When does the tail 1/r⁶ + 4/r⁹ outside a hard core first bind in the s wave? Pointwise and averaged bounds

Take H = −∇² − g v(r) (ħ = 1, mass ½) in the continuum in three dimensions, with v(r) = 1/r⁶ + 4/r⁹ outside a hard core at r = 1, where the wavefunction vanishes. Bound states with ℓ = 0 appear at g = g₁, g₂, …. Write the radial function at zero energy as f/r, and bound g₁ by iterating from f₀ = 1. Compare the start 1 − 1/r⁴, and the case of ℓ = 1.

Bounds are rounded outwards (lower ones down, upper ones up), and Temple's parameter ρ is rounded down. Errors and gaps come from the printed numbers.

Let h = Gf be the bounded solution of −h″ = v f with h(1) = 0. G has a positive kernel and eigenvalues 1/gⱼ, so g₁ lies between the extremes of f/Gf for any positive f (Collatz–Wielandt). Put fₙ₊₁ = Gfₙ.

v f₀ = 1/r⁶ + 4/r⁹
f₁ = 17/140 − 1/(20r⁴) − 1/(14r⁷)
f₀/f₁ has its minimum 1/(17/140) = 140/17 ≈ 8.2353 at r = ∞, and diverges at r = 1. Indeed f₀ − (140/17)f₁ = z⁴(7 + 10z³)/17 ≥ 0, with z = 1/r.
v f₁ = 17/(140r⁶) + 17/(35r⁹) − 1/(20r¹⁰) − 19/(70r¹³) − 2/(7r¹⁶)
f₂ = 41267/3880800 − 17/(2800r⁴) − 17/(1960r⁷) + 1/(1440r⁸) + 19/(9240r¹¹) + 1/(735r¹⁴)
f₁/f₂ has its minimum (17/140)/(41267/3880800) = 471240/41267 ≈ 11.419 at r = ∞, and has its maximum, from the slopes, (7/10)/(17/450) = 315/17 ≈ 18.529 at r = 1. Indeed f₁ − (471240/41267)f₂ = z⁴(1 − z)(22337 + 22337z + 22337z² + 54247z³ + 45084z⁴ + 45084z⁵ + 45084z⁶ + 17952z⁷ + 17952z⁸ + 17952z⁹)/1155476 ≥ 0, with z = 1/r. Then f₃ and f₄ are found in the same way, but not written out.

G is symmetric, so aᵢ₊ⱼ = ∫₁^∞ v fᵢ fⱼ dr depends only on i + j, and each aₖ/aₖ₊₁ is a Rayleigh quotient above g₁.
a₀ = 1/5 + 1/2 = 7/10 = 0.7
a₁ = 17/700 + 17/280 − 1/180 − 19/840 − 2/105 = 17/450 ≈ 0.03777778, a₀/a₁ = 315/17 ≈ 18.52941
a₂ = 275521/97812000 ≈ 0.002816843, a₁/a₂ = 3695120/275521 ≈ 13.41139
a₃ ≈ 0.0002185409, a₂/a₃ ≈ 12.88932
a₄ ≈ 0.00001708031, a₃/a₄ ≈ 12.79490

Temple's inequality needs a number ρ ≤ g₂. Here Tr G = ∫₁^∞ r v (1 − 1/r) dr = 17/140 ≈ 0.12143, so g₁ ≤ a₁/a₂ ≤ 13.42 gives g₂ ≥ 1/(17/140 − 1/13.42) ≥ 21.3. With ρ = 21.3, g₁ ≥ (ρaₖ₊₁ − aₖ)/(ρaₖ₊₂ − aₖ₊₁) if the numerator is positive, and k = 0 gives about 0.104667/0.0222210. The row for fₙ gives the extremes of fₙ₋₁/fₙ, and then Temple's lower and Rayleigh's upper bound from the unrounded moments up to a₂ₙ, each pair with its relative gap.

iterate | least ratio | greatest | gap/g₁ | Temple | Rayleigh | gap/g₁
f₁ | 8.2 | none | open | 4.7 | 13.42 | 68%
f₂ | 11.4 | 18.6 | 56% | 12.65 | 12.795 | 1.1%
f₃ | 12.41 | 13.42 | 7.9% | 12.7649 | 12.7713 | 0.050%
f₄ | 12.684 | 12.89 | 1.6% | 12.76977 | 12.770081 | 0.0024%

A validated node count gives 12.7700221 < g₁ < 12.7700222, and g₂ ≈ 57.48. Measured from the middle of that interval, the last step divided the least ratio's error by 4.2 and Rayleigh's by 22. Knowing g₂ ≥ 57.4 would raise Temple's bound at f₂ to 12.7678, and cut its error from 0.94% to 0.017%.

Starting instead from f₀ = 1 − 1/r⁴:
v f₀ = 1/r⁶ + 4/r⁹ − 1/r¹⁰ − 4/r¹³
f₁ = 2141/27720 − 1/(20r⁴) − 1/(14r⁷) + 1/(72r⁸) + 1/(33r¹¹)
f₀/f₁ has an interior minimum just above 12.5 at r ≈ 1.4, and has its maximum, from the slopes, 4/(23/90) = 360/23 ≈ 15.652 at r = 1. Then f₂ is found in the same way, but not written out.
a₀ = 1/5 + 1/2 − 2/9 − 2/3 + 1/13 + 1/4 = 323/2340 ≈ 0.1380342
a₁ ≈ 0.010798175, a₀/a₁ ≈ 12.78310
a₂ ≈ 0.00084545316, a₁/a₂ ≈ 12.77206
So a₁/a₂ gives g₁ ≤ 12.7721, an error of 0.016% instead of 5.1%, and f₁/f₂ lies between 12.717 and 13.01, a gap of 2.3% instead of 56%.

For ℓ = 1, the radial function is f/r², −h″ + 2h′/r = v f with h(1) = 0, and aᵢ₊ⱼ = ∫₁^∞ v fᵢ fⱼ dr/r². From f₀ = 1:
v f₀ = 1/r⁶ + 4/r⁹
f₁ = 13/140 − 1/(28r⁴) − 2/(35r⁷)
f₀/f₁ has its minimum 1/(13/140) = 140/13 ≈ 10.769 at r = ∞, and diverges at r = 1. Indeed f₀ − (140/13)f₁ = z⁴(5 + 8z³)/13 ≥ 0, with z = 1/r.
v f₁ = 13/(140r⁶) + 13/(35r⁹) − 1/(28r¹⁰) − 1/(5r¹³) − 8/(35r¹⁶)
f₂ = 43671/7330400 − 13/(3920r⁴) − 13/(2450r⁷) + 1/(2464r⁸) + 1/(770r¹¹) + 4/(4165r¹⁴)
f₁/f₂ has its minimum (13/140)/(43671/7330400) = 680680/43671 ≈ 15.587 at r = ∞, and has its maximum, from the slopes, (19/35)/(4451/229075) = 124355/4451 ≈ 27.939 at r = 1. Indeed f₁ − (680680/43671)f₂ = z⁴(1 − z)(19535 + 19535z + 19535z² + 50791z³ + 43056z⁴ + 43056z⁵ + 43056z⁶ + 18304z⁷ + 18304z⁸ + 18304z⁹)/1222788 ≥ 0, with z = 1/r.
a₀ = 1/7 + 2/5 = 19/35 ≈ 0.5428571
a₁ = 13/980 + 13/350 − 1/308 − 1/70 − 8/595 = 4451/229075 ≈ 0.01943032, a₀/a₁ = 124355/4451 ≈ 27.93867
a₂ = 24056/24052875 ≈ 0.001000130, a₁/a₂ = 467355/24056 ≈ 19.42779
a₃ ≈ 0.000054179765, a₂/a₃ ≈ 18.45947
a₄ ≈ 2.9671445×10⁻⁶, a₃/a₄ ≈ 18.25990
Tr G² = 431/130900 ≈ 0.0032926 and g₁ ≤ a₁/a₂ ≤ 19.43 allow ρ = 39.4. Temple's quotient at f₂ is about 0.00113455/0.0000627257, so the moments give 18.08 ≤ g₁ ≤ 18.260, while f₁/f₂ lies between 15.5 and 28.0. These gaps are 0.99% and 69% of the node count's g₁ ≈ 18.20.